Magnetization steps of spins 1/2 on an 11-site fragment of the face-centred cubic lattice

All 11 sites have spin s = 1/2. H = Σ J Sᵢ·Sⱼ over 14 bonds:
J = 1 on 1–3, 1–5, 2–4, 2–5, 3–5, 4–5, 5–6, 6–7, 7–8, 7–9, 7–10, 7–11, 8–10, 9–11
Bound the lowest energy E(S) of each total spin. With M the total Sᶻ, which M are provably the ground state's in H − hM?

Bounds on E(S) are rounded outwards (lower ones down, upper ones up), and the largest ε is rounded up. Gaps, steps and percentages come from the printed numbers.

The polarized state has E(11/2) = 14×0.25 = 3.5. A magnon Σ uᵢS⁻ᵢ lowers this by ε if εuᵢ = Σⱼ J sⱼ(uᵢ − uⱼ). Here Σⱼ J sⱼ is 1 on {1,2,3,4,6,8,9,10,11} and 2.5 on {5,7}, which leads to ε(ε − 1/2)²(ε − 3/2)⁴(ε² − 3ε + 1/4)(ε² − 4ε + 11/4) = 0. The largest ε is the top root of ε² − 4ε + 11/4, just under 3.1181. Magnons are bosons whose hard cores and SᶻSᶻ repulsion (J > 0) only raise the energy, so E(11/2 − k) ≥ 3.5 − 3.1181k, and ε is the saturation field.

For S = 7/2, split H − (3/2)M into solvable pieces, whose minima add up to a lower bound. S(A) sums the spins on the sites A, and a ⊗ b → c gives the sizes of two spins and of their sum. M′ is a piece's own M:
  (3/4) S₁·S₃ − (3/4)M′ is least at 1/2 ⊗ 1/2 → 0: (3/4)×(−3/4) − (3/4)×0 = −9/16; likewise S₂·S₄, S₈·S₁₀ and S₉·S₁₁
  (3/16) S₅·S(1,3,6) − (3/8)M′ is least at 1/2 ⊗ 3/2 → 1: (3/16)×(−5/4) − (3/8)×1 = −39/64; likewise S₅·S(2,4,6), S₇·S(6,8,10) and S₇·S(6,9,11)
  (9/16) S₅·S(1,2,3,4,6) is least at 1/2 ⊗ 5/2 → 2: (9/16)×(−7/4) = −63/64; likewise S₇·S(6,8,9,10,11)
  (1/16) S₆·S(5,7) is least at 1/2 ⊗ 1 → 1/2: (1/16)×(−1) = −1/16
  (1/8) S(1,3,5)² − (3/8)M′ is least at spin 1/2: (1/8)×(3/4) − (3/8)×(1/2) = −3/32; likewise S(2,4,5)², S(7,8,10)² and S(7,9,11)²
Bonds in several pieces get their full J: 3/4 + 1/4 = 1 on 1–3; 9/16 + 1/4 + 3/16 = 1 on 1–5; 9/16 + 2×3/16 + 1/16 = 1 on 5–6 (and bonds equivalent by symmetry). The pieces' fields total 3/4 + 2×3/8 = 3/2 on 1, 2, 3, 4, 8, 9, 10, 11; 4×3/8 = 3/2 on 5, 6, 7. Subtract the squares' s(s+1) terms, 9/8. The sum is −4×9/16 − 4×39/64 − 2×63/64 − 1/16 − 4×3/32 − 9/8 = −263/32, so at M = S, E(S) ≥ −263/32 + (3/2)S.

A moment bound minimizes ⟨H⟩ requiring only ⟨O†O⟩ ≥ 0 for spin polynomials O of a given degree (at degree 3, scalars and vectors on connected sites), and that S² acts as S(S+1) in the moments used. From degree 2 it also uses two facts about a sector's lowest state: ⟨[H, Sᵢ·Sⱼ×Sₖ]⟩ = 0, and ⟨[O, [H, O]]⟩ ≥ 0 for O = Σ c Sᵢ·Sⱼ. At S = 7/2 the sizes are 8 (<0.1 s), 57 (<0.1 s) and 79 (0.1 s) moments. Certified bounds on E(S), with the pieces retuned for each S:
S | multiplets | magnons ≥ | pieces ≥ | degree 1 ≥ | degree 2 ≥ | degree 3 ≥ | trial ≤
9/2 | 10 | 0.381 | 0.166 | −5.294 | 0.381 | 0.381 | 0.382
7/2 | 44 | −2.737 | −2.969 | −5.766 | −2.478 | −2.478 | −2.477
5/2 | 110 | −5.855 | −4.000 | −5.984 | −3.087 | −2.994 | −2.963
3/2 | 165 | −8.973 | −4.000 | −5.946 | −3.557 | −3.465 | −3.454
1/2 | 132 | −12.091 | −4.000 | −5.626 | −4.001 | −4.001 | −3.999

Relative to the spectrum's width, about 3.5 + 3.999 = 7.499, the worst gaps to the trial energies are 108% for magnons (at S = 1/2), 14% for pieces (at S = 5/2), 76% for degree 1 (at S = 9/2), 1.7% for degree 2 (at S = 5/2) and 0.41% for degree 3 (at S = 5/2).

M = S is lowest wherever its trial energy − hS is below the lower bound − hS′ of every other spin S′. That proves these steps below saturation, with their ends rounded inwards:
  M = 1/2 between h = 0 and (−2.994 + 3.999)/2 ≈ 0.502
  M = 7/2 between h = −2.477 + 2.994 = 0.517 and 0.381 + 2.477 = 2.858
  M = 9/2 between h = 0.382 + 2.478 = 2.86 and 3.5 − 0.382 = 3.118
The widest of these, at 7/11 of the full M, spans 75% of the saturation field. With the upper and lower bounds swapped, the same test shows that S = 3/2 is never lowest at any h ≥ 0. The table leaves M = 5/2 undecided.